Carrying a lower bound's operators from one molecule to another: one S–F σ bond and one unpaired electron of SF at 1.85 Å

SF, with its nuclei 1.85 Å apart along z. We keep 3 electrons in 3 localized ROHF/cc-pVTZ orbitals of the doublet, and freeze the other 22. Filled in the mean field: 1 = σ(S–F). Half filled: 2 = p(S). Empty: 3 = σ*(S–F).

Let a_p and b_p remove an up and a down electron from orbital p, and E_pq = a_p†a_q + b_p†b_q. Then H = Σ h_pq E_pq + ½ Σ (pq|rs) (E_pq E_rs − δ_qr E_ps) is defined by these rounded integrals, with h_pq = h_qp and (pq|rs) = (qp|rs) = (rs|pq). Any others are set to zero. That can drop small repulsion integrals. With that and the rounding, this H is only a model of the active space. Energies are in millihartree.
h11 = −1915, h22 = −1171, h33 = −1203, h13 = 108
(11|11) = 765, (11|22) = 340, (11|33) = 524, (22|22) = 490, (22|33) = 398, (33|33) = 475
(12|12) = 7, (13|13) = 155, (23|23) = 23
(11|13) = −167, (22|13) = 64, (33|13) = −29
(12|23) = 10

E₀ is the lowest energy of this finite-basis H for 3 electrons with total spin 1/2. ⟨H⟩ is linear in the moments γ_pq = ⟨E_pq⟩ and Γ(pq|rs) = ⟨E_pq E_rs⟩ − δ_qr γ_ps, the spin-free one- and two-electron reduced density matrices (RDMs). As H is real, we can take the state to be real, with γ_pq = γ_qp and Γ(pq|rs) = Γ(rs|pq) = Γ(qp|sr). Minimizing ⟨H⟩ over all values of the moments that meet a chosen set of necessary conditions is a semidefinite program, and gives a lower bound (the variational 2-RDM method, or bootstrap).

Our operators are the excitations E_pq, the triplet excitations M_pq = √6 b_p†a_q, the singlet pairs S_pq = b_q a_p + b_p a_q, the triplet pairs T_pq = √6 a_q a_p, the hole pairs S† and T†, and c_p = √2 a_p and c†. The square roots only clear fractions. Averaging a state over all directions of its spin leaves γ and Γ unchanged, so we always do so, for trial states too. Then γ and Γ determine the averages of our operators' products. Normal ordering gives
⟨E_pq†E_rs⟩ = δ_pr γ_qs + Γ(qp|rs)
⟨M_pq†M_rs⟩ = 3δ_pr γ_qs − Γ(qp|rs) − 2Γ(qs|rp)
⟨S_pq†S_rs⟩ = Γ(pr|qs) + Γ(ps|qr)
⟨T_pq†T_rs⟩ = Γ(pr|qs) − Γ(ps|qr)
For holes, add 2δ_pq w_rs + 2δ_rs w_pq − δ_ps w_rq − δ_rq w_ps to each Γ(pq|rs), where w = δ − γ.

The N-representability conditions that we impose are:
- Sum rules, two for the number of electrons and one for the total spin: Σ γ_pp = 3, Σ_r Γ(pq|rr) = 2γ_pq and Σ Γ(pq|qp) = 0.
- Box bounds: 0 ≤ γ_pp ≤ 2, 0 ≤ Γ(pp|qq) ≤ 4, and any other γ is within ±1 and Γ within ±2.
- ⟨A†A⟩ ≥ 0 for each single operator A above.
- The square O†O has ⟨O†O⟩ ≥ 0 for every real combination O of the operators in a chosen basis, so that their moment matrix ⟨A†B⟩ is positive semidefinite. It has a block for each type of operator, and the constant 1 counts as type E. Complete blocks give the P (S, T), Q (S†, T†) and G (E, M) conditions.

This H is small enough to diagonalize, so we do that first. To make a trial state, we take the main kets of the exact lowest state, and optimize and round their amplitudes. This trial state, which we don't normalize, gives an upper bound. In its kets, pq creates the singlet pair a_p†b_q† + a_q†b_p†, pp creates a_p†b_p†, and a lone p creates a_p†.
ψ = 100|11 2⟩ − 13|33 2⟩ − 3|12 3⟩ + |13 2⟩
Its energy is U ≈ −3583.513, and its correlation energy, counted from its first ket, is 21. The orbitals hold 1.96, 1.00 and 0.04 electrons. By the gap we mean U minus the lower bound, and by a gain or loss a rise or fall of the lower bound. We also solve with complete blocks beforehand, and use that bound and E₀ to judge our progress and decide when to stop.

We start with the operators that come nearest to annihilating ψ, those whose ⟨A†A⟩ in ψ is under 0.7 times its average over all states with this number and spin:
Block E: E12, E13, E22, E23, E33
Block M: M11, M12, M13, M23, M33
Block S: all but S11 and S12
Block S†: all but S23† and S33†
Block T: T13, T23
Block T†: T12†, T13†
Block c: c3
Block c†: c1†
The bound is then −3914.

At each step we look for single operators or small groups that would rule out the current minimizer, and shortlist them, mainly by cheap estimates that use ψ. We try each candidate by solving again, and keep the one that raises the bound most per operator. Those that we show or work through are picked afterwards: the winner, and a sample that favours large gains and violations. Choices are made before rounding, and ties or very near ties are broken arbitrarily. Gains, losses and computed bounds follow from the rounded gaps, so a very small gain or loss shows as zero. Moments, matrix entries, weights and other diagnostics are each rounded from unrounded values, so they can disagree in the last digits, or show as zero when small. Numbers are computed in floating point unless they are called proved. Proved bounds are rounded outwards, and the windows between them come from the printed numbers, as do percentages. By the minimizer we mean the optimal moments, taken near their analytic centre if they aren't unique.

In tables, O combines the new operators, and perhaps some already in the basis, so that its square has a negative average at the minimizer.

Steps 1 to 4, showing only what we keep:
step | gap | add | O | ⟨O†O⟩ | in ψ | gain
1 | 330 | S33† | S11† + 0.6 S33† | −3.4 | 0.87 | 288
2 | 42.2 | S23† | S12† + 0.8 S23† | −2.6 | 0.54 | 35.6
3 | 6.64 | M31 | M13 + 0.6 M33 − 0.2 M31 | −0.071 | 0.022 | 3.46
4 | 3.18 | M22 | M13 − 0.13 M31 − 0.1 M22 | −0.031 | 0.015 | 2.89

With 4 operators added, the gap is 0.294. We stop here, and accept this gap against the 0.280 that complete blocks would leave. We try removing each operator in turn, and drop 16 that add little. We keep these, with a gap of 0.294:
Block M: M11, M13, M22, M31, M33
Block S: S13, S22, S33
Block S†: all but S12† and S23†

The dual solution is a certificate: it writes ⟨H⟩ as the bound plus nonnegative terms, such as weighted squares. A term's slack is its value in ψ, so the slacks add up to the gap and show where the bound, or ψ, falls short. In a tight certificate, an operator's square can therefore have a large weight only if the operator nearly annihilates ψ. A certificate's split into squares isn't unique, so squares that we quote in different places can come from different splits.

The sum-of-squares certificate for the conditions that we chose, rounded to rational numbers and verified in exact arithmetic, proves E₀ ≥ −3583.808. These are some of its main squares:
weight | operator | slack
283 | S13† − 0.47 S11† − 0.07 S22† − 0.04 S33† | 0.0005
164 | M13 + 0.18 M33 − 0.14 M31 − 0.09 M11 + … | 0.067
28 | S22† − 0.27 S11† − 0.04 S33† | <0.0001
18 | M33 − 0.08 M11 − 0.03 M31 + … | 0.075
To see why S11† and S33† go together, note that S11†|33 2⟩ = S33†|11 2⟩. These kets have amplitudes −13 and 100 in ψ, so they cancel in S11† + 0.13 S33†. Its square averages to 0 in ψ, against 0.066 for S11† alone.
Note that M13|33 2⟩ = −M31|11 2⟩. These kets have amplitudes −13 and 100 in ψ, so they cancel in M13 − 0.13 M31. Its square averages to 0.0027 in ψ, against 0.10 for M13 alone.
Since S11† puts an electron into the nearly full σ(S–F), it nearly annihilates ψ, and its square averages to only 0.066 there.

With the trial state, we have proved −3583.808 ≤ E₀ ≤ −3583.512, a window of 0.296, or 1.4% of ψ's correlation energy. Our earlier diagonalization gave E₀ ≈ −3583.517, so the lower bound is off by 0.291 and the upper by 0.005.

The next molecule: The radical C₂H₄NO₂ (SMILES NO[C]1CO1, with its heavy atoms numbered from the left), with its O2–C3 bond stretched from 1.34 to 1.55 Å. Bond lengths in Å: C3–C4 1.47. We keep 3 electrons in 3 localized ROHF/6-31G orbitals of the doublet, and freeze the other 36. Filled in the mean field: 1 = σ(C3–C4). Half filled: 2 = sp(C3). Empty: 3 = σ*(C3–C4). We choose molecules whose active orbitals, when localized, have the same pattern of σ and π bonds, if any. We number each one's orbitals to match the last as well as we can, by their integrals and mean-field density, and carry each operator over by those numbers. H now has these integrals:
h11 = −1883, h22 = −1300, h33 = −993, h12 = −33, h13 = −120, h23 = −41
(11|11) = 674, (11|22) = 443, (11|33) = 606, (22|22) = 576, (22|33) = 442, (33|33) = 595
(12|12) = 39, (13|13) = 148, (23|23) = 38
(11|12) = −17, (11|13) = 27, (11|23) = 39, (22|12) = 49, (22|13) = 96, (22|23) = −25, (33|12) = −22, (33|13) = 15, (33|23) = 22
(12|13) = 37, (12|23) = 6, (13|23) = −30

As before, we first diagonalize H, solve with complete blocks, and make a trial state:
ψ = 100|11 2⟩ − 9|33 2⟩ + 3|22 3⟩ − 3|33 1⟩
Its energy is U ≈ −3559.786, and its correlation energy, counted from its first ket, is 14.8. The orbitals hold 1.98, 1.00 and 0.02 electrons.

With the same 12 operators, the bound is −4774 and the gap is 1214. This is what removing some of them would lose, for the last H and for this one:
operator | loss before | loss now
M11 | 0.020 | 0
M22 | 39.1 | 24
M31 | 7.20 | 5
M33 | 2.82 | 0
S13 | 0.039 | 0
S22 | 2.481 | 3
S33 | 2.480 | 3
S11† | 158.6 | 78
S13† | 26.62 | 0
S22† | 14.03 | 78

Step 1. The gap is 1214. We try 22 candidates, and show 11.
Slack in each block or other part of the certificate, leaving out any that rounds to zero: box bounds 1211, M 2, S 1.
Terms with most slack, taking at most one from each block: 93(2 + Γ(12|22)) has 186; 92(2 − Γ(22|23)) has 185; 74(2 + Γ(12|31)) has 148.
(a) The minimizer has Γ(12|22) = −2 (0.00 in ψ; coefficient 98 in ⟨H⟩, counting every term with this moment), γ12 = 1 (0.00 in ψ; coefficient −66 in ⟨H⟩), γ11 = 1.98, γ22 = 1.00, Γ(11|22) = 1.98, Γ(12|21) = −0.99 and Γ(22|22) = 0.00. For O = S12† + S22†,
⟨O†O⟩ = [2 − γ11 − γ22 + Γ(11|22) + Γ(12|21)] + [4 − 4γ22 + 2Γ(22|22)] + 2[2Γ(12|22) − 2γ12] = 0.01 + 0.00 − 12.00 = −11.99, against less than 0.1 in ψ.
Adding S12† would constrain Γ(12|22), Γ(12|31), Γ(13|23), Γ(11|12) and 3 more, whose box-bound terms have slack 186 + 148 + 118 + 78 + 130 = 660. It gains 749.
(b) The minimizer has Γ(22|23) = 2 (0.00 in ψ; coefficient −50 in ⟨H⟩), γ23 = −1 (0.00 in ψ; coefficient −82 in ⟨H⟩), γ33 = 0.02, Γ(22|33) = 0.02 and Γ(23|32) = −0.01. For O = M23 + 0.8 M22,
⟨O†O⟩ = [3γ33 − 2Γ(22|33) − Γ(23|32)] + 0.64[3γ22 − 3Γ(22|22)] + 1.6[3γ23 − 3Γ(22|23)] = 0.03 + 1.92 − 14.40 = −12.45, against 1.9 in ψ.
Adding M23 would constrain Γ(22|23), Γ(12|31), Γ(13|32), Γ(13|23) and 4 more, whose box-bound terms have slack 185 + 148 + 120 + 118 + 174 = 745. It gains 651.
(c) For O = M21 − M22,
⟨O†O⟩ = [3γ11 − 2Γ(11|22) − Γ(12|21)] + [3γ22 − 3Γ(22|22)] − 2[3γ12 − 3Γ(12|22)] = 2.97 + 3.00 − 18.00 = −12.03, against 6.0 in ψ.
Adding M21 would constrain Γ(12|22), Γ(12|31), Γ(12|13), Γ(13|32) and 4 more, whose box-bound terms have slack 186 + 148 + 146 + 120 + 302 = 902. It gains 631.
Gains from other candidates: E12 and E22 → 235; E13 and E21 → 137; M12 → 735; M21, M23 and M32 → 1075; M32 → 452; S11, S12 and S23 → 1055; S12 → 514; T13† and T23† → 123.
We keep S12†, which puts a singlet pair into σ(C3–C4) and sp(C3). Since S12† puts an electron into the nearly full σ(C3–C4), it nearly annihilates ψ, and its square averages to only 0.0089 there. The new certificate has S12† in the square of S12† + 0.24 S13† + 0.23 S22† − 0.1 S33† + …, with weight 153, and its cross terms with S12† supply 74 of the coefficient 78 of Γ(11|23) in ⟨H⟩.

Step 2. The gap is 465. We try 22 candidates, and show 8.
Slack by part: box bounds 456, single operators 2, M 1, S† 6.
Terms with most slack: 74(2 + Γ(12|13)) has 146; 60(2 − Γ(13|32)) has 120.
The off-diagonal moments that lower the minimizer's energy most, relative to ψ, are Γ(12|13) = −2 (−0.03 in ψ; coefficient 74 in ⟨H⟩), Γ(13|32) = 2 (0.00 in ψ; coefficient −60 in ⟨H⟩), Γ(22|23) = 2 (0.00 in ψ; coefficient −50 in ⟨H⟩) and Γ(23|33) = −2 (0.00 in ψ; coefficient 44 in ⟨H⟩).
add | O | ⟨O†O⟩ | in ψ | gain
E13, E23, E33 | E23 − 0.7 E13 + 0.7 E33 | −5.6 | 0.04 | 199
E22, E32 | E22 − E32 | −2.0 | 2.0 | 54
E23, E33 | E23 + E33 | −4.0 | 0.05 | 79
M21 | M13 − 0.8 M21 | −7.6 | 1.8 | 251
M23 | M23 − M33 | −12 | <0.1 | 306
M32 | M33 − 0.8 M32 | −7.7 | 1.9 | 102
S23 | S22 − S23 | −8.0 | <0.01 | 308
S23† | S22† − 0.9 S23† | −6.4 | 0.81 | 349
We keep S23†, which puts a singlet pair into sp(C3) and σ*(C3–C4).

Step 3. The gap is 116.0. We try 22 candidates, and show 11.
Slack by part: box bounds 76, M 4, S 1, S† 35.
Terms with most slack: 62(1 − γ12) has 62; the square of S12† − 0.77 S23† + 0.75 S22† − 0.68 S11† + … with weight 28 has 32; 14(1 − γ23) has 14.
(a) The minimizer has Γ(22|23) = 1.00 (0.00 in ψ; coefficient −50 in ⟨H⟩), Γ(22|22) = 0.00, Γ(22|33) = 0.02 and Γ(23|32) = −0.02. For O = S22 − S23,
⟨O†O⟩ = 2Γ(22|22) + [Γ(22|33) + Γ(23|32)] − 4Γ(22|23) = 0.00 + 0.00 − 4.00 = −4.00, against less than 0.01 in ψ.
Adding S23 gains 107.2.
(b) The minimizer has γ12 = 1 (0.00 in ψ; coefficient −66 in ⟨H⟩) and Γ(13|32) = 1.08 (0.00 in ψ; coefficient −60 in ⟨H⟩). For A = T13† and B = T23†,
⟨A†A⟩ = 6 − 3γ11 − 3γ33 + Γ(11|33) − Γ(13|31) = 0.00
⟨A†B⟩ = −3γ12 + Γ(12|33) − Γ(13|32) = −4.07, ⟨B†B⟩ = 6 − 3γ22 − 3γ33 + Γ(22|33) − Γ(23|32) = 2.98
So O = A + 0.7B has ⟨O†O⟩ = −4.2, against 1.5 in ψ.
Adding T13† and T23† would constrain γ12, whose box-bound term has slack 62. They gain 59.9.
(c) The minimizer has Γ(13|32) = 1.08 (0.00 in ψ; coefficient −60 in ⟨H⟩), γ33 = 0.02, Γ(11|33) = 0.00, Γ(12|33) = 0.01 and Γ(13|31) = 0.00. For O = M13 + M23,
⟨O†O⟩ = [3γ33 − 2Γ(11|33) − Γ(13|31)] + [3γ33 − 2Γ(22|33) − Γ(23|32)] − 2[2Γ(12|33) + Γ(13|32)] = 0.06 + 0.04 − 2.20 = −2.10, against 0.07 in ψ.
Adding M23 would constrain γ23, whose box-bound term has slack 14. It gains 105.5.
Gains from other candidates: the constant and E12 → 50.0; E13, E22 and E23 → 78.6; E21, E22 and E23 → 45.4; M12 → 73.7; M21 → 60.2; M32 → 47.2; T13 and T23 → 62.9; c1† and c2† → 52.8.
We keep S23, which takes a singlet pair from sp(C3) and σ*(C3–C4).

If a square averages to −v at the minimizer, forcing it up to zero should raise the bound by about kv²/2, where k is its stiffness. A new operator often gains more than that, since it allows other squares too. One extra solve gives the stiffness of every square: 1/k = gᵀ(∇²Φ)⁻¹g, where g is the gradient of that average with respect to the independent moments, and Φ = −μ Σ log det is the interior-point solver's barrier, summed over the blocks and scalar inequalities, at the central path's point with μ = gap/200. These estimates can be a poor guide, so we leave them out at steps where box bounds account for much of the gap, and out of a step's table, or its set of worked examples, if that has an estimate far above the gap.

Step 4. The gap is 8.81. We try 22 candidates, and show 9.
(a) The minimizer has Γ(13|23) = 0.18 (0.03 in ψ; coefficient −60 in ⟨H⟩). For A = M13, B = M32 and C = M31,
⟨A†A⟩ = 3γ33 − 2Γ(11|33) − Γ(13|31) = 0.07
⟨A†B⟩ = −3Γ(13|23) = −0.55, ⟨B†B⟩ = 3γ22 − 2Γ(22|33) − Γ(23|32) = 2.96
⟨A†C⟩ = −3Γ(13|13) = 0.64, ⟨B†C⟩ = 3γ12 − 2Γ(12|33) − Γ(13|32) = 0.07, ⟨C†C⟩ = 3γ11 − 2Γ(11|33) − Γ(13|31) = 5.91
So O = A + 0.2B − 0.1C has ⟨O†O⟩ = −0.10, against 0.089 in ψ.
Adding M32 would give the enlarged matrix the lowest eigenvalue −0.10, whose eigenvector's square has stiffness 1000, which suggests a gain of 5.0. It gains 6.12.
(b) The minimizer has Γ(13|23) = 0.18 (0.03 in ψ; coefficient −60 in ⟨H⟩), Γ(23|32) = −0.027 (−0.009 in ψ; coefficient 38 in ⟨H⟩), γ11 = 1.97, γ33 = 0.027 and Γ(13|31) = −0.01. For O = E23 − 0.1 E31,
⟨O†O⟩ = [γ33 + Γ(23|32)] + 0.01[γ11 + Γ(13|31)] − 0.2Γ(13|23) = 0.0000 + 0.0196 − 0.0360 = −0.0164, against 0.024 in ψ.
Adding E23 and E31 would give eigenvalue −0.017 and stiffness 24000, so we expect 3.5. They gain 1.53.
Gains from other candidates: E13 and E31 → 0.68; E13, E31 and E32 → 5.05; M23 → 4.41; S11 → 2.04; S12 → 3.34; T13 and T23 → 0.22; T12† and T13† → 0.12.
We keep M32, which moves an electron from sp(C3) to σ*(C3–C4) and flips its spin. The new certificate has M32 in the square of M13 + 0.15 M33 − 0.09 M31 + 0.06 M32 + …, with weight 148, and its cross terms with M32 supply −52 of the coefficient −60 of Γ(13|23) in ⟨H⟩.

Steps 5 and 6, showing only what we keep:
step | gap | add | O | ⟨O†O⟩ | in ψ | gain
5 | 2.689 | M21 | M13 − 0.1 M31 + 0.06 M32 − 0.05 M21 | −0.0062 | 0.0045 | 1.280
6 | 1.409 | M12 | M13 + 0.5 M12 − 0.1 M31 − 0.04 M21 + 0.03 M32 | −0.010 | 0.0074 | 0.833

With 6 operators added, the gap is 0.576. We stop here, and accept this gap against the 0.412 that complete blocks would leave. We try removing each operator in turn, but drop none.

The sum-of-squares certificate for the conditions that we chose, rounded to rational numbers and verified in exact arithmetic, proves E₀ ≥ −3560.363. These are some of its main squares:
weight | operator | slack
254 | M13 + 0.13 M12 − 0.11 M11 + 0.1 M33 + … | 0.33
194 | S13† − 0.38 S11† + 0.35 S12† − 0.04 S33† + … | 0.02
52 | S22† + 0.37 S12† + 0.16 S11† + … | 0.04
51 | S22 − 0.6 S23 + 0.18 S33 | 0.02
Note that S11†|33 2⟩ = S33†|11 2⟩. These kets have amplitudes −9 and 100 in ψ, so they cancel in S11† + 0.09 S33†. Its square averages to 0.0036 in ψ, against 0.036 for S11† alone.

With the trial state, we have proved −3560.363 ≤ E₀ ≤ −3559.786, a window of 0.577, or 3.9% of ψ's correlation energy. Our earlier diagonalization gave E₀ ≈ −3559.972, so the lower bound is off by 0.391 and the upper by 0.186.

Here is a summary, with the gap that each H has if we give it the final basis, or complete blocks:
molecule | gap at first | added | dropped | kept | gap then | with the final basis | with complete blocks
1 | 330 | 4 | 16 | 12 | 0.294 | 0.294 | 0.280
2 | 1214 | 6 | 0 | 18 | 0.576 | 0.576 | 0.412